The spinless Salpeter equation for a particle of mass 1 in a Woods–Saxon well

In the continuum in three dimensions (ħ = c = 1), H = √(p² + 1) + V(r), with V = −2/(1 + e^(r − 3)). Bound the lowest level E for ℓ = 0, 1 and 2. Gaps are relative to the binding energy below 1.

Bounds are rounded outwards (lower ones down, upper ones up). Gaps and other percentages come from the printed numbers.

Two local substitutes for the root give lower bounds. One is Herbst's inequality, which in the sector ℓ is |p| ≥ C/r with C = 2Γ(ℓ/2 + 1)²/Γ(ℓ/2 + ½)². It's applied after √(p² + 1) ≥ s|p| + √(1 − s²) for any s in [0, 1]. The other uses that the square root is operator monotone: for any φ(r), 1 + p² ≥ M = 1 + φ′ + (2ℓ + 2)φ/r − φ², so H ≥ V + √M if M ≥ 0. From above, the root lies below each tangent (1 + p² + μ²)/(2μ), which gives a Schrödinger operator, and Ritz's method can take it exactly in momentum space. All bounds are proved in interval arithmetic. Brackets show the gap to the best bound on the other side.

For ℓ = 0, where the binding energy is about 1.26 (uncertified):
- With C = 2/π and s = 0.49, V + 0.49C/r ≥ −1.457, with its minimum at r ≈ 1.2, and the mass adds about 0.872, so E ≥ −0.59 (26%).
- φ = 0.64r e^(−0.2r) gives M = 1 + 1.92e^(−0.2r) − 0.128r e^(−0.2r) − 0.4096r²e^(−0.4r) and E ≥ −0.304 (3.2%), tightest at r ≈ 1.6.
- φ = 1.03r e^(−0.2r) − 0.986r/(2 + r) gives M = 1 + 3.09e^(−0.2r) − 0.206r e^(−0.2r) − 2.958/(2 + r) − 1.0609r²e^(−0.4r) + 2.03116r²e^(−0.2r)/(2 + r) + 0.986r/(2 + r)² − 0.972196r²/(2 + r)² and E ≥ −0.290 (2.1%), tightest at r ≈ 0 and 1.7.
- The best φ solves a Klein–Gordon problem: a validated node count shows 1 + p² ≥ max(−0.2695 − V, 0)², so E ≥ −0.2695 (0.48%).
- The nonrelativistic tangent μ = 1 adds 1 to the level of p²/2 + V, at most −1.19931, so E ≤ −0.1993 (5.6%).
- The tangent μ = 1.32 adds about 1.03879 to the level of p²/2.64 + V, at most −1.28301, so E ≤ −0.2442 (2.0%).
- The radial function e^(−0.96r) has ⟨V⟩ ≈ −1.55793 and ⟨p²⟩ = 0.9216, so Jensen's inequality would put its kinetic term below 1.38622. Its momentum density, ∝ p²/(p² + 0.9216)⁴, gives about 1.33505, so E ≤ −0.2228 (3.7%).
- Polynomials of 4, 6 and 8 terms times e^(−2r) give E ≤ −0.263026, −0.263439 and −0.263462 (1.0 s).
So −0.2695 ≤ E ≤ −0.263462, a gap of 0.48%. The last Ritz step gained 0.38% of that.

For ℓ = 1, where the binding energy is about 0.904 (uncertified):
- With C = π/2 and s = 0.67, V + 0.67C/r ≥ −0.9533, with its minimum at r ≈ 1.7, and the mass adds about 0.7424, so E ≥ −0.211 (34%).
- φ = 0.74r e^(−0.2r) gives M = 1 + 3.7e^(−0.2r) − 0.148r e^(−0.2r) − 0.5476r²e^(−0.4r) and E ≥ 0.053 (4.8%), tightest at r ≈ 1.9.
- φ = 0.89r e^(−0.2r) − 0.31r/(1 + r) gives M = 1 + 4.45e^(−0.2r) − 0.178r e^(−0.2r) − 1.55/(1 + r) − 0.7921r²e^(−0.4r) + 0.5518r²e^(−0.2r)/(1 + r) + 0.31r/(1 + r)² − 0.0961r²/(1 + r)² and E ≥ 0.061 (3.9%), tightest at r ≈ 1.9 and 6.4.
- The best φ gives E ≥ 0.0904 (0.63%).
- The nonrelativistic tangent μ = 1 adds 1 to the level of p²/2 + V, at most −0.77370, so E ≤ 0.2263 (15%).
- The tangent μ = 1.51 adds about 1.08613 to the level of p²/3.02 + V, at most −0.96511, so E ≤ 0.1211 (3.4%).
- The radial function r e^(−1.2r) has ⟨V⟩ ≈ −1.38185 and ⟨p²⟩ = 1.44, so Jensen's inequality would put its kinetic term below 1.56205. Its momentum density, ∝ p⁴/(p² + 1.44)⁶, gives about 1.51040, so E ≤ 0.1286 (4.2%).
- Polynomials of 4, 6 and 8 terms times r e^(−2.5r) give E ≤ 0.096312, 0.096214 and 0.096129 (1.1 s).
So 0.0904 ≤ E ≤ 0.096129, a gap of 0.63%. The last Ritz step gained 1.5% of that.

For ℓ = 2, where the binding energy is about 0.575 (uncertified):
- With C = 8/π and s = 0.77, V + 0.77C/r ≥ −0.4892, with its minimum at r ≈ 2.2, and the mass adds about 0.6380, so E ≥ 0.148 (48%).
- φ = 0.8r e^(−0.2r) gives M = 1 + 5.6e^(−0.2r) − 0.16r e^(−0.2r) − 0.64r²e^(−0.4r) and E ≥ 0.378 (8.3%), tightest at r ≈ 2.1.
- φ = 1.17r e^(−0.2r) − 0.88r/(2 + r) gives M = 1 + 8.19e^(−0.2r) − 0.234r e^(−0.2r) − 6.16/(2 + r) − 1.3689r²e^(−0.4r) + 2.0592r²e^(−0.2r)/(2 + r) + 0.88r/(2 + r)² − 0.7744r²/(2 + r)² and E ≥ 0.395 (5.4%), tightest at r ≈ 2.3 and 6.2.
- The best φ gives E ≥ 0.4211 (0.84%).
- The nonrelativistic tangent μ = 1 adds 1 to the level of p²/2 + V, at most −0.37690, so E ≤ 0.6231 (35%).
- The tangent μ = 1.68 adds about 1.13762 to the level of p²/3.36 + V, at most −0.68343, so E ≤ 0.4542 (5.8%).
- The radial function r² e^(−1.4r) has ⟨V⟩ ≈ −1.22028 and ⟨p²⟩ = 1.96, so Jensen's inequality would put its kinetic term below 1.72047. Its momentum density, ∝ p⁶/(p² + 1.96)⁸, gives about 1.66911, so E ≤ 0.4489 (4.8%).
- Polynomials of 4, 6 and 8 terms times r² e^(−2r) give E ≤ 0.426503, 0.425995 and 0.425940 (1.2 s).
So 0.4211 ≤ E ≤ 0.425940, a gap of 0.84%. The last Ritz step gained 1.1% of that.

The step from ℓ = 0 to ℓ = 1 is therefore between 0.353 and 0.366.